The saturation field of the spin-(3/2, ½, ½) Heisenberg bond-alternating diamond chain

Each cell n ∈ ℤ has spins aₙ, bₙ and cₙ of lengths 3/2, ½ and ½ (ħ = 1), and

H = H₀ − h Sᶻ_total, with H₀ = Σₙ [aₙ·bₙ + aₙ·cₙ + 2 (bₙ·aₙ₊₁ + cₙ·aₙ₊₁) − 0.25 bₙ·cₙ].

Bracket h_sat, the least h at which the polarized state is a ground state.

Upper bounds are rounded up, after adding a tiny safety margin.

The polarized state has ⟨H₀⟩ = 2 × 3/4 + 2 × 2 × 3/4 − 0.25 × 1/4 = 4.4375 per cell. A magnon (one spin lowered by a step) of momentum k costs an eigenvalue of h + T, where the Hermitian matrix T has

T_aa = −3, T_bb = −4.375, T_cc = −4.375, T_ab = √3 (0.5 + e^(−ik)), T_ac = √3 (0.5 + e^(−ik)), T_bc = −0.125.

With u = cos k, det(h + T) = (h − 4.25)(h² − 7.5h − 6u + 6). This is h(h − 7.5)(h − 4.25) at k = 0 and (h − 4.25)(h² − 7.5h + 12) at k = π. Over all k, the largest root in h occurs at k = 0. Below it a magnon lowers the energy, so h_sat ≥ h₁ = 7.5, where det(h + T) = −19.5(u − 1).

For each spin let ν = s − Sᶻ and β = S⁺/√(2s). Then, summing the quadratic form over sites, H = const + β†(h + T)β + V, with

V = Σₙ [ν(aₙ)ν(bₙ) + ν(aₙ)ν(cₙ) + 2 [ν(bₙ)ν(aₙ₊₁) + ν(cₙ)ν(aₙ₊₁)] − 0.25 ν(bₙ)ν(cₙ) + (h − 3) ν(aₙ)(ν(aₙ) − 1)/3].

At h = 7.5, with |A|² = A†A, β†(h + T)β = Σₙ [(1/200) |4a⁺ₙ + 25b⁺ₙ − c⁺ₙ + 8a⁺ₙ₊₁|² + (13/150) |a⁺ₙ + 6c⁺ₙ + 2a⁺ₙ₊₁|² + (1/3) |a⁺ₙ − a⁺ₙ₊₁|²]. Magnons attract through ν(bₙ)ν(cₙ), so h₁ might not suffice.

From above, H is the sum of the translates of

K = a₁·b₁ + a₁·c₁ + 2 (b₁·a₂ + c₁·a₂) − (1/4) b₁·c₁ − h[(1/2) (aᶻ₁ + aᶻ₂) + bᶻ₁ + cᶻ₁],

whose polarized state lies below all its states with 1, 2, 3 and 4 magnons beyond h ≈ 8.00000, 6.674, 5.418 and 4.529 respectively (no larger number needs more than the highest of these), so h_sat ≤ 8.00001. Adding to K the best terms that cancel between translates gives 7.50001.

So 7.5 ≤ h_sat ≤ 7.50001, which is within 0.00001 of h₁. The upper bound comes from K with the best terms added, by a separate certificate that is not printed.

With coupling g on bₙ·cₙ, the cluster b₁…a₃ confirms each h₁ as h_sat to 0.00001:

g | h₁ | reached at
each of −0.125, −0.375, −0.5, −0.75 and −1 | 7.5 | k = 0